Orientation of ⁸⁵Rb⁷⁹Br in 0.4 kV/cm and 50 GW/cm²

Treat ⁸⁵Rb⁷⁹Br as a rigid linear rotor with B = 1.349 GHz. A static field of 0.4 kV/cm acts on its dipole of 11.33 D, and a nonresonant laser of 50 GW/cm², polarized along that field, acts on its polarizability anisotropy of 3.6 Å³ (B3LYP/def2-TZVPPD). The coupling is 0.5034 GHz per D·kV/cm and 0.3163 GHz per Å³·GW/cm². In units of B, rounded, with constants dropped and nuclear spin ignored,

H = J² − 1.69 cos θ − 42.2 cos²θ,

where θ is the angle between axis and field. The angular momentum J has projection M = 0 on the field. Bound the lowest energy E in this sector, and its ⟨cos θ⟩. All claims are about this model, not about experiment.

Bounds, including derived ones and the tabulated min U and max U, are rounded outwards (lower ones down, upper ones up). Slacks come from the printed numbers.

Put c = cos θ and write the state's θ dependence as f(c). Then H takes f to −(1 − c²)f″ + 2cf′ + (−1.69c − 42.2c²)f. Dropping the derivatives gives E ≥ −43.89, from c = 1. The field-free state f = 1 has ⟨c⟩ = 0 and ⟨c²⟩ = 1/3, so E ≤ −14.06.

For f = exp(∫W dc) the local energy is

U = −1.69c − 42.2c² + 2cW − (1 − c²)(W′ + W²),

and Barta's inequalities put E between its least and greatest values on [−1, 1]. The least is concave in W, so finding a good polynomial W is a convex problem.

W = 0.8 gives U = −0.64 − 0.09c − 41.56c², with minima −42.1 at c = −1 and −42.3 at c = 1.

W = 1 + 5c gives U = −6 − 9.69c − 51.2c² + 10c³ + 25c⁴, with minima −32.510 at c = −1 and −32.555 at c = 0.92.

W = 3.386 + 5.177c − 2.549c² gives U ≈ −16.642 − 24.87864c − 24.74351c² + 51.25499c³ + 3.0421c⁴ − 26.39235c⁵ + 6.4974c⁶, with minima −31.8585 at c = −0.99, −31.8610 at c = 0.85 and −31.8620 at c = 1.

In the table, Ritz's upper bound uses a polynomial f of one degree more than W. Degree 25 gives E ≤ −31.80213999, which is 17.7 below the field-free state's energy. Slack is the distance from min U up to that bound, relative to 17.7. The moments are those of the dual optimum, an uncertified distribution on the lowest points of U.

degree of W | min U | slack | max U | Ritz | ⟨c⟩ | ⟨c²⟩ | time
0 | −43 | 63% | 0 | −23.4 | 0.000 | 1.000 | 20 ms
1 | −32.56 | 4.3% | −5 | −28.0 | 0.844 | 0.850 | 40 ms
2 | −31.862 | 0.34% | −12 | −30.2 | 0.910 | 0.847 | 70 ms
3 | −31.8075 | 0.030% | −18 | −31.30 | 0.915 | 0.847 | 100 ms
5 | −31.8035 | 0.0077% | −20 | −31.778 | 0.915 | 0.847 | 100 ms
7 | −31.802215 | 0.00042% | −24.3 | −31.80170 | 0.917 | 0.847 | 400 ms
10 | −31.8021425 | 1.4×10⁻⁵% | −28.6 | −31.80213975 | 0.917 | 0.847 | 600 ms

The state of degree 25 has ⟨c⟩ = 0.917 and ⟨c²⟩ = 0.847. Altogether −31.8021425 ≤ E ≤ −31.80213999, or about −42.90 GHz for ⁸⁵Rb⁷⁹Br. Barta's lower bound is closer than Ritz's upper one at degree 1, 2, 3, 5 and 7. The constant W = 1.69/2 would make U flat, and the bound exact, if the cos²θ coupling were W² ≈ 0.714 in place of 42.2.

E is concave in the coupling x = 1.69 of cos θ, with slope −⟨cos θ⟩. Lower bounds on either side (each from its own W), with the Ritz bound at x (rounded up), therefore enclose the slope. W of degree 0 gives E ≥ −57 at x = −28.31 and E ≥ −60 at 31.69, so (−57 + 31)/30 ≤ ⟨cos θ⟩ ≤ (−31 + 60)/30, or −0.9 ≤ ⟨cos θ⟩ ≤ 1.0 (one side is trivial). W of degree 1 gives E ≥ −32.3 at x = −1.31 and E ≥ −35.1 at 4.69, so (−32.3 + 31.8)/3 ≤ ⟨cos θ⟩ ≤ (−31.8 + 35.1)/3, or −0.2 ≤ ⟨cos θ⟩ ≤ 1.1 (one side is trivial). W of degree 10 gives E ≥ −31.710484 at x = 1.59 and E ≥ −31.89381 at 1.79, so (−31.710484 + 31.802139)/0.1 ≤ ⟨cos θ⟩ ≤ (−31.802139 + 31.89381)/0.1, or 0.91655 ≤ ⟨cos θ⟩ ≤ 0.91671. The mean dipole of ⁸⁵Rb⁷⁹Br along the field is between 10.3845 and 10.3864 D.

Gaps and ratios use the printed bounds unless stated. Intermediate decimals and uncertified values are each rounded from full precision. The final lower bound is the table's at degree 10.